The equation of state of the Hubbard model on the honeycomb lattice

Spin-½ electrons move on an infinite two-dimensional lattice with sites A and B in each cell. Each cell's bonds, with the far end's cell offset in brackets, are A–B, B–A(1,0), B–A(0,1). Each site has three bonds.

  H = −Σ_bonds t T_ij + Σ_sites U d_i,

with T_ij = Σ_σ (c†_iσ c_jσ + h.c.), n_i = n_i↑ + n_i↓ and d_i = n_i↑ n_i↓. Here t = 1 and U = 2. Let e(n) be the ground-state energy per site at n electrons per site. What do bounds on it prove about the chemical potential, the charge gap at n = 1 and phase separation?

Bounds are rounded outwards (lower ones down, upper ones up), and the lines' intercepts down; a tiny safety margin can shift even round values. Percentages come from the printed numbers.

Lower bounds come from Anderson's argument. In a symmetry-averaged state equivalent terms have equal means, so one cell of H − μ Σ n_i has the same mean as any cluster operator h with the same total coefficient for each type of term. That mean is at least the lowest level of h over all particle numbers. All sites are equivalent. The coefficients are optimized on the sites A00 B00 A01 A10, and then on A01 B01 A02 A10 B10 A11 B11 A20, there with T_ij and S_i·S_j allowed on further pairs (S_i the spin at i), in 13 s a point. Sites are named by position, so B10 is site B of cell (1,0). Upper bounds are from mean-field states or strips in matrix-product states of bond dimension up to 64. The gap between the two is given relative to the energy that the upper bound gains over uncorrelated sites, filled at random so as to minimize just the on-site terms.

At n = 1, with sites numbered from 1 as listed, the coefficients on four sites, at μ = 1, round to
  h = −3(T_12 + T_23 + T_24)/3 + 4 d_2 − 2 n_2.
With 0, 1, 2, … electrons the lowest levels are about 0.00, −3.00, −4.606, −4.606, −4.606, −4.606, −4.606, −3.00, 0.00. The proved minimum gives e ≥ [−4.6056 + 1 × 2]/2 ≥ −1.303.

The table's other lower bounds, including all those on 8 sites, come from separate certificates that are not shown. Unless stated otherwise, what follows uses the better lower bound in each row. Each certificate holds at every density, as a line of slope μ below e(n).
n | lower bound, 4 sites | lower bound, 8 sites | upper bound | uncorrelated sites | gap | the better bound's line
1/4 | −0.751 | −0.726 | −0.611 | 0 | 19% | −0.093 − 2.533n
1/2 | −1.396 | −1.113 | −0.968 | 0 | 15% | −0.528 − 1.171n
3/4 | −1.450 | −1.314 | −1.113 | 0 | 18% | −0.996 − 0.425n
1 | −1.303 | −1.201 | −1.074 | 0 | 12% | −2.201 + n
5/4 | −0.950 | −0.814 | −0.613 | 0.500 | 18% | −3.846 + 2.425n
Exactly, e(0) = 0 and e(2) = 2.

Since e is convex, its slopes on either side of n lie between those of any chords to a lower and a higher density. The best chords give:
  n = 1/4: μ ≥ (−0.726 − 0)/0.25 ≥ −2.91 and μ ≤ (−0.968 + 0.726)/0.25 ≤ −0.96
  n = 1/2: μ ≥ (−1.113 + 0.611)/0.25 ≥ −2.01 and μ ≤ (−1.113 + 1.113)/0.25 ≤ 0.00
  n = 3/4: μ ≥ (−1.314 + 0.968)/0.25 ≥ −1.39 and μ ≤ (−1.074 + 1.314)/0.25 ≤ 0.96
  n = 1: μ ≥ (−1.201 + 1.113)/0.25 ≥ −0.36 and μ ≤ (−0.613 + 1.201)/0.25 ≤ 2.36
  n = 5/4: μ ≥ (−0.814 + 1.074)/0.25 ≥ 1.04 and μ ≤ (2 + 0.814)/0.75 ≤ 3.76
The charge gap at n = 1, the jump of the slope, is at most 2.36 + 0.36 = 2.72. Chords cannot show that it is positive.

If two densities coexist, e is linear between them. That rules out these pairs, and any that enclose them:
  0 and 1/2: mixed with weights 1/2 and 1/2, they have energy at least −0.557, but e(1/4) ≤ −0.611;
  1/4 and 1: mixed with weights 2/3 and 1/3, they have energy at least −0.885, but e(1/2) ≤ −0.968;
  3/4 and 5/4: mixed with weights 1/2 and 1/2, they have energy at least −1.064, but e(1) ≤ −1.074;
  1 and 2: mixed with weights 3/4 and 1/4, they have energy at least −0.401, but e(5/4) ≤ −0.613.

At a given μ the density minimizes e − μn. A line a + sn and a trial value Φ of e − μn then require a + (s − μ)n ≤ Φ.
  At μ = −1.5 the state with n = 1/4 reaches −0.236, so n ≥ (−0.236 + 0.093)/(−2.533 + 1.5) ≥ 0.13 and n ≤ (−0.236 + 0.996)/(−0.425 + 1.5) ≤ 0.71.
  At μ = −0.5 the state with n = 3/4 reaches −0.738, so n ≥ (−0.738 + 0.093)/(−2.533 + 0.5) ≥ 0.31 and n ≤ (−0.738 + 2.201)/(1 + 0.5) ≤ 0.98.
  At μ = 0.5 the state with n = 1 reaches −1.574, so n ≥ (−1.574 + 0.528)/(−1.171 − 0.5) ≥ 0.62 and n ≤ (−1.574 + 3.846)/(2.425 − 0.5) ≤ 1.19.
  At μ = 1.5 the state with n = 1 reaches −2.574, so n ≥ (−2.574 + 0.996)/(−0.425 − 1.5) ≥ 0.81 and n ≤ (−2.574 + 3.846)/(2.425 − 1.5) ≤ 1.38.